Pair creation of bosons on an open chain of four sites

The a are boson annihilation operators. Enclose the lowest eigenvalue E₀ of
  (a) H = 8a₁†a₁ + 12a₂†a₂ + 12a₃†a₃ + 8a₄†a₄ + (a₁a₂ + 4a₂a₃ + a₃a₄ + h.c.)
  (b) H = 10a₁†a₁ + 6a₂†a₂ + 7a₃†a₃ + 7a₄†a₄ + (2a₁a₂ + 4a₂a₃ + 2a₃a₄ + h.c.)
  (c) H = 8a₁†a₁ + 10a₂†a₂ + 10a₃†a₃ + 8a₄†a₄ + (4a₁a₂ + a₂a₃ + 4a₃a₄ + h.c.)
  (d) H = 9a₁†a₁ + 9a₂†a₂ + 9a₃†a₃ + 9a₄†a₄ + (3a₁a₂ + 2a₂a₃ + 3a₃a₄ + h.c.)

Bounds are rounded outwards (lower ones down, upper ones up). Percentages come from the rounded numbers as printed.

(a) Write |A|² for A†A, and share each pair term between the squares of its two sites:
  |14a₁ + a₂†|² = 1 + 196a₁†a₁ + a₂†a₂ + (14a₁a₂ + h.c.)
  |a₁† + 22a₂ + 4a₃†|² = 17 + a₁†a₁ + 484a₂†a₂ + 16a₃†a₃ + (22a₁a₂ + 4a₃†a₁ + 88a₂a₃ + h.c.)
  |4a₂† + 22a₃ + a₄†|² = 17 + 16a₂†a₂ + 484a₃†a₃ + a₄†a₄ + (88a₂a₃ + 4a₄†a₂ + 22a₃a₄ + h.c.)
  |a₃† + 14a₄|² = 1 + a₃†a₃ + 196a₄†a₄ + (14a₃a₄ + h.c.)
Subtracting these from H with weights 1/28, 1/44, 1/44, 1/28 leaves R, where
  308R = −260 + 301a₁†a₁ + 185a₂†a₂ + 185a₃†a₃ + 301a₄†a₄ − (28a₃†a₁ + 28a₄†a₂ + h.c.).
Its quadratic part is diagonally dominant, hence nonnegative, so E₀ ≥ −65/77 ≥ −0.8442.

For an upper bound, take (16 − a₁†a₂† − 3a₂†a₃† − a₃†a₄†)|0⟩. With amplitudes v₀ and vᵢⱼ, pair couplings g and frequencies ω, the energy is 2v₀Σ gᵢⱼvᵢⱼ + Σ (ωᵢ + ωⱼ)vᵢⱼ² over the squared norm. So ⟨H⟩ = [32·(−14) + 20 + 24·9 + 20]/267 = −64/89 ≤ −0.7191.

Hence −0.8442 ≤ E₀ ≤ −0.7191, a gap of 17% of the trial energy's depth below the vacuum (at 0). Numerically (uncertified) E₀ ≈ −0.7933, so the upper bound has 59% of the slack.

(b) Take
  |5a₁ + a₂†|² = 1 + 25a₁†a₁ + a₂†a₂ + (5a₁a₂ + h.c.)
  |a₁† + 5a₂ + 2a₃†|² = 5 + a₁†a₁ + 25a₂†a₂ + 4a₃†a₃ + (5a₁a₂ + 2a₃†a₁ + 10a₂a₃ + h.c.)
  |2a₂† + 6a₃ + a₄†|² = 5 + 4a₂†a₂ + 36a₃†a₃ + a₄†a₄ + (12a₂a₃ + 2a₄†a₂ + 6a₃a₄ + h.c.)
  |a₃† + 6a₄|² = 1 + a₃†a₃ + 36a₄†a₄ + (6a₃a₄ + h.c.)
Subtracting these from H with weights 1/5, 1/5, 1/6, 1/6 leaves R, where
  30R = −66 + 144a₁†a₁ + 4a₂†a₂ + a₃†a₃ + 25a₄†a₄ − (12a₃†a₁ + 10a₄†a₂ + h.c.).
The quadratic part of 30R is |−12a₁ + a₃|² + |2a₂ − 5a₄|², so E₀ ≥ −11/5 = −2.2.

For an upper bound, take (8 − a₁†a₂† − 2a₂†a₃† − a₃†a₄†)|0⟩. So ⟨H⟩ = [16·(−12) + 16 + 13·4 + 14]/70 = −11/7 ≤ −1.5714.

Hence −2.2 ≤ E₀ ≤ −1.5714, a gap of 40% of the trial energy's depth below the vacuum (at 0). Numerically E₀ ≈ −2.0739, so the upper bound has 80% of the slack.

(c) Take
  |7a₁ + 2a₂†|² = 4 + 49a₁†a₁ + 4a₂†a₂ + (14a₁a₂ + h.c.)
  |4a₁† + 18a₂ + a₃†|² = 17 + 16a₁†a₁ + 324a₂†a₂ + a₃†a₃ + (72a₁a₂ + 4a₃†a₁ + 18a₂a₃ + h.c.)
  |a₂† + 18a₃ + 4a₄†|² = 17 + a₂†a₂ + 324a₃†a₃ + 16a₄†a₄ + (18a₂a₃ + 4a₄†a₂ + 72a₃a₄ + h.c.)
  |2a₃† + 7a₄|² = 4 + 4a₃†a₃ + 49a₄†a₄ + (14a₃a₄ + h.c.)
Subtracting these from H with weights 1/7, 1/36, 1/36, 1/7 leaves R, where
  252R = −526 + 140a₁†a₁ + 101a₂†a₂ + 101a₃†a₃ + 140a₄†a₄ − (28a₃†a₁ + 28a₄†a₂ + h.c.).
Its quadratic part is diagonally dominant, hence nonnegative, so E₀ ≥ −263/126 ≥ −2.0874.

For an upper bound, take (15 − 3a₁†a₂† − a₂†a₃† − 3a₃†a₄†)|0⟩. So ⟨H⟩ = [30·(−25) + 18·9 + 20 + 18·9]/244 = −203/122 ≤ −1.6639.

Hence −2.0874 ≤ E₀ ≤ −1.6639, a gap of 25% of the trial energy's depth below the vacuum (at 0). Numerically E₀ ≈ −1.9377, so the upper bound has 65% of the slack.

(d) Take
  |16a₁ + 3a₂†|² = 9 + 256a₁†a₁ + 9a₂†a₂ + (48a₁a₂ + h.c.)
  |3a₁† + 16a₂ + 2a₃†|² = 13 + 9a₁†a₁ + 256a₂†a₂ + 4a₃†a₃ + (48a₁a₂ + 6a₃†a₁ + 32a₂a₃ + h.c.)
  |2a₂† + 16a₃ + 3a₄†|² = 13 + 4a₂†a₂ + 256a₃†a₃ + 9a₄†a₄ + (32a₂a₃ + 6a₄†a₂ + 48a₃a₄ + h.c.)
  |3a₃† + 16a₄|² = 9 + 9a₃†a₃ + 256a₄†a₄ + (48a₃a₄ + h.c.)
Subtracting these from H with weights 1/32, 1/32, 1/32, 1/32 leaves R, where
  32R = −44 + 23a₁†a₁ + 19a₂†a₂ + 19a₃†a₃ + 23a₄†a₄ − (6a₃†a₁ + 6a₄†a₂ + h.c.).
Its quadratic part is diagonally dominant, hence nonnegative, so E₀ ≥ −11/8 = −1.375.

For an upper bound, take (12 − 2a₁†a₂† − a₂†a₃† − 2a₃†a₄†)|0⟩. So ⟨H⟩ = [24·(−14) + 18·4 + 18 + 18·4]/153 = −58/51 ≤ −1.1372.

Hence −1.375 ≤ E₀ ≤ −1.1372, a gap of 21% of the trial energy's depth below the vacuum (at 0). Numerically E₀ ≈ −1.2839, so the upper bound has 62% of the slack.